Weighted clusters for the transverse-field Ising ferromagnet on the bond-decorated triakis triangular lattice, J = (−1, −1, −1), h = 2

Spins 1/2 with Pauli matrices X, Y, Z sit on the infinite triakis triangular lattice with an extra site on every bond. Its 2D cell has twelve sites (A, B1, B2, C1 to C3, D1 to D6), and C1(0,−1) is C1 shifted by (0,−1) cells. Each cell's 18 bonds form three symmetry classes:
class 1, J₁ = −1: A–C1, A–C1(0,−1), A–C2, A–C2(1,0), A–C3, A–C3(−1,1) (making a connected net)
class 2, J₂ = −1: A–D1, A–D2, A–D3, A–D4, A–D5, A–D6(−1,0) (making six-arm stars)
class 3, J₃ = −1: B1–D1, B1–D2(0,1), B1–D6, B2–D3, B2–D4(0,−1), B2–D5(−1,0) (making three-arm stars)
H = Σ J ZᵢZⱼ − h Σ Xᵢ counts each bond once, with h = 2. Bound the ground-state energy per site, e.

Bounds are rounded outwards (lower ones down, upper ones up). Gaps and percentages come from the printed numbers.

Let z₁, z₂, z₃ be the means of ⟨ZZ⟩ over each class and x(A), x(B), x(C), x(D) those of ⟨X⟩ over each letter's sites. Then e = −0.5 z₁ − 0.5 z₂ − 0.5 z₃ − (1/6)x(A) − (1/3)x(B) − 0.5 x(C) − x(D). A site's X term anticommutes with its half of its bonds, of norm 6 at an A site, 1.5 at a B site, 1 at a C site and 1 at a D site. Their squares add, so e ≥ −(1/12)√(2² + 6²) − (1/6)√(2² + 1.5²) − (1/4)√(2² + 1²) − (1/2)√(2² + 1²) ≥ −2.6208.

Any state bounds e from above. These repeat a unit along the given cell vectors, perhaps with commuting or disjoint gates on top, so that interval arithmetic can evaluate them on the infinite lattice.
optimized unit | repeated by | e ≤
twelve unentangled spins | (1,0) (0,1) | −2.2779
twelve spins with 18 commuting gates exp(−iθSᶻSᶻ), one a bond, in local axes | (1,0) (0,1) | −2.2997
one 16-site and two 4-site clusters | (1,0) (1,−2) | −2.2975
one 12-site cluster joined by one 4-site and one 3-site gate | (1,0) (0,1) | −2.3002

For Anderson's cluster bound, spread one cell's total couplings, −6 for z₁, −6 for z₂, −6 for z₃, −2 for x(A), −4 for x(B), −6 for x(C) and −12 for x(D), over the matching terms in a cluster, to make an operator W. Averaged over its symmetry copies, ⟨W⟩ = 12e in the ground state, so e ≥ λ/12 for its lowest eigenvalue λ. The weights can be tuned, and other terms added with weights that cancel over equivalent places, since neither changes that average. These are five of 38 clusters tried with tuned weights, each the best trade-off of bound and simplicity in its size range, except III, picked as a weaker contrast:
I, B1 with its three neighbours and three further sites: B1, D1, D6, D2(0,1), A(1,0), A(0,1), C3(0,1)
II, B1 with its three neighbours and five further sites: B1, D1, A, D6, D2(0,1), A(1,0), A(0,1), C1, C2(1,0)
III, C1 with its two neighbours and six further sites: C1, A, A(0,1), D1, D4, D2(0,1), D3(0,1), B1, B2(0,1)
IV, B1 with its three neighbours and six further sites: B1, D1, D6, D2(0,1), A, A(1,0), A(0,1), C1, C2(1,0), C3(0,1)
V, a class-3 bond with its three neighbours and eight further sites: B1, D1, A, D6, D2(0,1), C1, C2(1,0), A(1,0), A(0,1), D4, D5, C3, C3(−1,1)

The table has certified lower bounds on e, with the number of free weights in brackets. The gap is from a row's best bound to the best trial state's energy, relative to that energy's magnitude, 2.3002.
cluster | sites | bonds by class | equal weights | tuned weights | added pair terms | added three-site terms | gap | seconds
I | 7 | 2+2+3 | −2.3613 | −2.3296 (2) | −2.3238 (10) | −2.3230 (35) | 0.99% | 0.5
II | 9 | 4+3+3 | −2.3208 | −2.3178 (5) | −2.3164 (29) | −2.3164 (170) | 0.70% | 7
III | 9 | 2+4+4 | −2.3292 | none free | none free | none free | 1.3% | 0.1
IV | 10 | 6+3+3 | −2.3162 | none free | none free | none free | 0.70% | 0.2
V | 13 | 6+5+3 | −2.3454 | −2.3109 (9) | −2.3062 (55) | not run | 0.26% | 30
On V, tuned weights close 76% of the gap from −2.3454 and added pair terms 10%.

Number the sites of II from 1 to 9. Each row's terms share its weight evenly.
for | terms | equal weight | mean in a ground state of that W | tuned weight
z₁ | 3–8, 3–9 | −3 | 0.599 | −3.6
z₁ | 6–9, 7–8 | −3 | 0.589 | −2.4
z₂ | 2–3 | −2 | 0.541 | −3.3
z₂ | 4–6, 5–7 | −4 | 0.526 | −2.7
z₃ | 1–2 | −2 | 0.412 | −2.5
z₃ | 1–4, 1–5 | −4 | 0.404 | −3.5
x(A) | 3 | −2/3 | 0.441 | −1.3
x(A) | 6, 7 | −4/3 | 0.561 | −0.7
x(B) | 1 | −4 | 0.799 | −4
x(C) | 8, 9 | −6 | 0.763 | −6
x(D) | 2 | −4 | 0.816 | −6.1
x(D) | 4, 5 | −8 | 0.822 | −5.9
Equal weights let x(A) be 0.441 on site 3 but 0.561 on the equivalent site 6. Tuning gives these two terms the weights −1.3 and −0.35, and both means become 0.492 in a mixture of the tuned W's lowest states. With these rounded weights, interval Cholesky factorization proves W ≥ −27.8139, so e ≥ −2.3179. The table's −2.3178 comes from a separate certificate, with the weights tuned to seven decimals.

That optimum still tells apart operators that the lattice makes equivalent. Added terms equalize the set below, the best of up to four tried, using one of the 24 further free weights.
added terms | mean beforehand | weight
Z₃Z₆, Z₃Z₇ | 0.739 | −0.67
Z₆Z₇ | 0.764 | 0.67
The twelve earlier weights are now −4.14, −1.86, −4.37, −1.63, −2.95, −3.05, −2, 0, −4, −6, −7.72, −4.28. With this rounding, W ≥ −27.7997, so e ≥ −2.3167, a gain of 0.0012. The table's −2.3164 comes from a separate certificate, with all 29 free weights tuned to seven decimals.

The best lower bound is the table's entry for V with added pair terms, whose certificate isn't printed. So −2.3062 ≤ e ≤ −2.3002, which is 0.0223 to 0.0283 below the unentangled state's −2.2779. Quantum Monte Carlo on 768 sites at temperature 1/10 gives an uncertified −2.3012 ± 0.0005.
uncertified mean | optimum of cluster V | best trial state | difference × coefficient in e
z₁ | 0.6327 | 0.6664 | −0.0169
z₂ | 0.5479 | 0.5643 | −0.0082
z₃ | 0.4360 | 0.4496 | −0.0068
x(A) | 0.3514 | 0.2720 | 0.0132
x(B) | 0.7786 | 0.7688 | 0.0033
x(C) | 0.7440 | 0.7231 | 0.0105
x(D) | 0.8077 | 0.7970 | 0.0107
The last column adds up to 0.0058, which differs from cluster V's gap of 0.0060 owing to rounding.

Reusing cluster IV, without added terms, at other values of h gives these bounds, beside some of its uncertified means:
h | e ≥ | x(A) | x(B) | x(C) | x(D)
0.5 | −1.5544 | 0.04 | 0.17 | 0.24 | 0.25
1 | −1.7138 | 0.10 | 0.38 | 0.45 | 0.47
1.5 | −1.9707 | 0.22 | 0.60 | 0.62 | 0.66
2.5 | −2.7318 | 0.73 | 0.90 | 0.87 | 0.90
3 | −3.1851 | 0.85 | 0.94 | 0.92 | 0.94
4 | −4.1347 | 0.93 | 0.97 | 0.96 | 0.97
Used as a trial state at another h, the original ground state has energy e + (−(1/12)x(A) − (1/6)x(B) − 0.25 x(C) − 0.5 x(D))(h − 2), which can't be below that row's bound. Since e ≤ −2.3002, h = 2.5 gives (1/12)x(A) + (1/6)x(B) + 0.25 x(C) + 0.5 x(D) ≤ (−2.7318 + 2.3002)/(−0.5) ≤ 0.864 and h = 1.5 gives (1/12)x(A) + (1/6)x(B) + 0.25 x(C) + 0.5 x(D) ≥ (−1.9707 + 2.3002)/0.5 ≥ 0.659.